Closed-form bounds for peropyrene in the Hubbard model

The molecule is C₂₆H₁₄, with the SMILES c1cc2ccc3c4ccc5cccc6ccc(c7ccc(c1)c2c37)c4c56. Its 26 carbons, numbered in that order, have one π orbital each, and the 32 bonds are 1–2–…–22, 23–24, 25–26, 1–22, 3–23, 6–24, 7–25, 10–26, 14–26, 17–25, 18–24 and 21–23. The Hamiltonian is H = −t Σ hᵢⱼ + U Σ nᵢ↑nᵢ↓, where hᵢⱼ = Σσ (c†ᵢσ cⱼσ + h.c.) hops along a bond. Here t = 1 and U = 2.4, so energies are in units of t.

We bracket E₀, the lowest energy of this finite lattice model with 26 π electrons, from the bond graph and its spectrum. Working figures are rounded, while bounds come from interval arithmetic.

Bounds are rounded outwards (lower ones down, upper ones up), and working figures to the nearest. Gaps and percentages come from the printed bounds, and a percentage after “at least” is rounded down.

The graph is bipartite, with the 13 atoms 1, 3, 5, 7, 9, 11, 13, 15, 17, 19, 21, 24 and 26 on one sublattice and 13 on the other, so by Lieb's theorem the ground state has spin 0. Its adjacency matrix A has no zero eigenvalues, and the eigenvalues are ±x, where y = x² solves y¹³ − 32y¹² + 446y¹¹ − … − 324 = 0. So x = 2.643150, 2.387575, 2, 1.918986, 1.682507, 1.543507, 1.309721, 1.115918, 1 (twice), 0.830830, 0.827986 and 0.284630. Dropping the repulsion gives E₀ ≥ −2Σx ≥ −37.090.

Langer and Mattis's bound splits H − 15.6 by spin, into two copies of Tσ + 0.6Σsᵢ(nᵢσ − ½), where Tσ is one spin's hopping and sᵢ = 2nᵢ,−σ − 1 = ±1 is conserved. With s the diagonal matrix of those signs, each is at least −½tr√(A² + 0.36 − 0.6(As + sA)). Changing sign on one sublattice reverses only the last term, so by concavity it can be dropped:
E₀ ≥ 15.6 − tr√(A² + 0.36) ≈ 15.6 − 2(2.7104 + 2.4618 + 2.0881 + 2.0106 + 1.7863 + 1.6560 + 1.4406 + 1.2670 + 2×1.1662 + 1.0248 + 1.0225 + 0.6641) = −25.3292, and the certified bound is E₀ ≥ −25.330.

Counting closed walks avoids the eigenvalues. From tr A² = 64, Jensen's inequality gives E₀ ≥ 15.6 − 26√(32/13 + 0.36) ≥ −28.074. The graph has 32 bonds, 50 two-bond paths, 80 three-bond paths, 12 three-armed stars and seven 6-cycles, so tr A⁴ = 2×32 + 4×50 = 264 and tr A⁶ = 2×32 + 12×50 + 6×80 + 12×12 + 12×7 = 1372. The Gauss rule with these moments of y = x² has nodes at the roots of 346y² − 2347y + 2264, 1.16457 and 5.61866, with weights 18.42919 and 7.57081. It can only overestimate √(y + 0.36), whose fourth derivative is negative, so E₀ ≥ −25.667, which recovers 88% of the 2.744 that Jensen lost.

For upper bounds, let the two spins fill the negative levels of −A with opposite staggered potentials ±Δ. At Δ = 0.4, with ω = √(x² + Δ²), each eigenvalue ±x contributes −x²/ω to the hopping energy and Δ/ω to the total staggered moment.

x | eigenvalues | ω | x²/ω | Δ/ω
2.643150 | 2 | 2.673246 | 2.613393 | 0.149631
2.387575 | 2 | 2.420850 | 2.354757 | 0.165231
2.000000 | 2 | 2.039608 | 1.961161 | 0.196116
1.918986 | 2 | 1.960231 | 1.878609 | 0.204058
1.682507 | 2 | 1.729402 | 1.636884 | 0.231294
1.543507 | 2 | 1.594495 | 1.494149 | 0.250863
1.309721 | 2 | 1.369441 | 1.252605 | 0.292090
1.115918 | 2 | 1.185442 | 1.050471 | 0.337427
1.000000 | 4 | 1.077033 | 0.928477 | 0.371391
0.830830 | 2 | 0.922105 | 0.748590 | 0.433790
0.827986 | 2 | 0.919544 | 0.745544 | 0.434998
0.284630 | 2 | 0.490932 | 0.165021 | 0.814777

The hopping energy is −35.516276, and the moment per atom is m = 0.3271582. Each atom's double occupancy is (1 − mᵢ²)/4, and uneven moments only lower the total, so this spin-density wave's repulsion is at most 15.6(1 − m²) ≈ 13.930293, and E₀ ≤ −21.585. A self-consistent unrestricted determinant reaches −21.625, with |n↑ − n↓| = 0.39 (2, 11, 13, 22), 0.38 (4, 9, 15, 20), 0.35 (5, 8, 16, 19), 0.32 (1, 12), 0.28 (6, 7, 17, 18), 0.24 (3, 10, 14, 21), 0.23 (24, 25) and 0.22 (23, 26) on the atoms in brackets.

The free determinant Φ can also be mixed with Σ(nᵢ↑ − ½)(nᵢ↓ − ½)Φ. Φ's bond orders pᵢⱼ = (sign A)ᵢⱼ are 0.670 (1–2), 0.588 (2–3), 0.512 (3–4), 0.524 (3–23), 0.757 (4–5), 0.535 (5–6), 0.516 (6–7), 0.525 (6–24) and 0.536 (23–24) up to symmetry. Before rounding, they have Σp⁴ = 4.189 over all pairs and Σp³ = 6.635 over bonds. By Wick's theorem the new state has norm² v = (26 + 2×4.189)/16 = 2.149, and lies (37.090 + 2×6.635)/(4v) = 5.859 above Φ. This two-state mixture has about −21.490 + 2.9295 − √(2.9295² + 5.76v), and gives E₀ ≤ −23.138.

With the two-state mixture, −25.330 ≤ E₀ ≤ −23.138, a gap of 9.5% of that state's binding energy from separate atoms. A matrix-product state of bond dimension 200 reaches −23.749, so at least 27% of that gap is on the upper side. Redoing the closed-form constructions at other U, with Δ retuned (to 0, the free determinant, for U ≤ 2), gives:

U | E₀ ≥ | ≤ spin-density wave | ≤ two-state mixture | gap to the best of these
0.5 | −34.035 | −33.839 | −33.929 | 0.31%
1 | −31.342 | −30.589 | −30.935 | 1.3%
2 | −26.850 | −24.089 | −25.304 | 6.1%
4 | −20.448 | −14.624 | −14.714 | 39%
8 | −13.346 | −7.803 | 5.753 | 71%
16 | −7.554 | −3.974 | 46.205 | 90%